Four spin-½ fermions on a ring with two barriers

Four spin-½ fermions (ħ = m = 1) move in the continuum on a ring of circumference 8, with −4 ≤ x ≤ 4, in the potential v(x) = χ[−1.5, −0.5] + 0.2χ[0.75, 1.25], where χ is 1 on its interval and 0 elsewhere. They have the Rydberg-dressed repulsion w(r) = 2/[1 + (r/2)⁶] along the chord r = (8/π)|sin(πΔx/8)|. E is the lowest singlet without flux. What does a flux Φ of half a quantum do?

Bounds, including those on w and one-particle levels, are rounded outwards (lower ones down, upper ones up). Gaps come from the printed numbers.

The lowest one-particle levels are:
Φ | orbital | free wavenumber | energy to first order in v | certified at least
0 | 1 | 0 | 0 + 0.137 | 0.068
0 | 2, 3 | ±(1/4)π | 0.308 + 0.138 ± 0.100 | 0.343, 0.521
0 | 4, 5 | ±(1/2)π | 1.234 + 0.137 ± 0.091 | 1.275, 1.486
½ | 1, 2 | ±(1/8)π | 0.077 + 0.138 ± 0.122 | 0.090, 0.248
½ | 3, 4 | ±(3/8)π | 0.694 + 0.137 ± 0.099 | 0.731, 0.931
Dropping w gives E ≥ 2 × 0.068 + 2 × 0.343 = 0.822, and w ≥ w(8/π) ≥ 0.380 for each of six pairs raises that to 3.102.

A preliminary trial state gives E ≤ 7.08. Bazley's inequality w ≥ P[P(w + c)⁻¹P]⁻¹P − c holds for any projection P and shift c > 0. If P keeps the orbital products with energy under the cutoff 7.08 + 6c, all others stay at or above 7.08, and a finite matrix gives the bound. Projected singly, the pairs in the orbitals (1,1,2,2), even or odd under exchange, would trade means for harmonic means:
pair | number | ⟨w⟩ | 1/⟨1/(w + 0.05)⟩ − 0.05
(1,1) even | 1 | 1.405 | 1.021
(1,2) odd | 3 | 1.263 − 0.438 ≈ 0.825 | 0.624
(1,2) even | 1 | 1.263 + 0.438 ≈ 1.701 | 1.471
(2,2) even | 1 | 1.241 | 0.813
First order is about 0.822 + 1.405 + 3 × 0.825 + 1.701 + 1.241 ≈ 7.644. The cutoff 7.38 keeps 202 singlets and gives 7.064. The best trial state's main configurations in the first eight orbitals have these uncertified weights.
orbitals | energy | in that matrix's lowest state | in the best trial state
(1,1,2,2) | 2 × 0.068 + 2 × 0.343 = 0.822 | 0.7389 | 0.7389
(1,2,2,3) | 0.068 + 2 × 0.343 + 0.521 = 1.275 | 0.1664 | 0.1659
(1,2,2,5) | 0.068 + 2 × 0.343 + 1.486 = 2.240 | 0.0213 | 0.0217
(1,2,3,4) | 0.068 + 0.343 + 0.521 + 1.275 = 2.207 | 0.0178 | 0.0181
(1,1,2,4) | 2 × 0.068 + 0.343 + 1.275 = 1.754 | 0.0153 | 0.0153
(2,3,3,4) | 0.343 + 2 × 0.521 + 1.275 = 2.660 | 0.0064 | 0.0063
(1,1,2,3) | 2 × 0.068 + 0.343 + 0.521 = 1.000 | 0.0058 | 0.0058
all others | – | 0.0281 | 0.0280

Rayleigh–Ritz gives upper bounds, and gaps are relative to w's effect, 6.25.
c | cutoff | states | lower | upper | gap | time
0.05 | 7.38 | 202 | 7.0647 | 7.0738 | 0.15% | 70 ms
0.7 | 11.28 | 494 | 7.07184 | 7.07235 | 0.0082% | 0.17 s
2 | 19.08 | 1471 | 7.072176 | 7.072268 | 0.0015% | 1.4 s
At the fixed cutoff 11.28, c = 0.035 gives 7.07155, c = 0.35 gives 7.07173, c = 0.7 gives 7.07184 and c = 0.77 gives only the omitted states' 11.28 − 6 × 0.77 = 6.66. Altogether 7.072176 ≤ E ≤ 7.072268.

The same method encloses the other states.
state | bound without w | main orbitals and weight | lower | upper | minus E
lowest triplet at Φ = 0 | 1.000 | (1,1,2,3), 84% | 7.41405 | 7.41427 | [0.341782, 0.342094]
lowest quintet at Φ = 0 | 2.207 | (1,2,3,4), 98% | 8.424982 | 8.425037 | [1.352714, 1.352861]
lowest singlet at Φ = ½ | 0.676 | (1,1,2,2), 80% | 6.968715 | 6.968808 | [−0.103553, −0.103368]
lowest triplet at Φ = ½ | 1.159 | (1,1,2,3), 74% | 7.57821 | 7.57843 | [0.505942, 0.506254]
lowest quintet at Φ = ½ | 2.000 | (1,2,3,4), 98% | 8.227931 | 8.227988 | [1.155663, 1.155812]
The flux lowers the ground state by between 0.103368 and 0.103553. The ground state is a singlet at both fluxes.

Other repulsions give:
w | ground state at Φ = 0 | at Φ = ½ | shift
0.2/[1 + (r/2)⁶] | singlet [1.49209, 1.49212] | singlet [1.34381, 1.34385] | [−0.14831, −0.14824]
0.5/[1 + (r/2)⁶] | singlet [2.45819, 2.45824] | singlet [2.31557, 2.31563] | [−0.14267, −0.14256]
1/[1 + (r/2)⁶] | singlet [4.02174, 4.02183] | singlet [3.89333, 3.89343] | [−0.12850, −0.12831]
3/[1 + (r/2)⁶] | singlet [10.07225, 10.07284] | singlet [9.98701, 9.98768] | [−0.08583, −0.08457]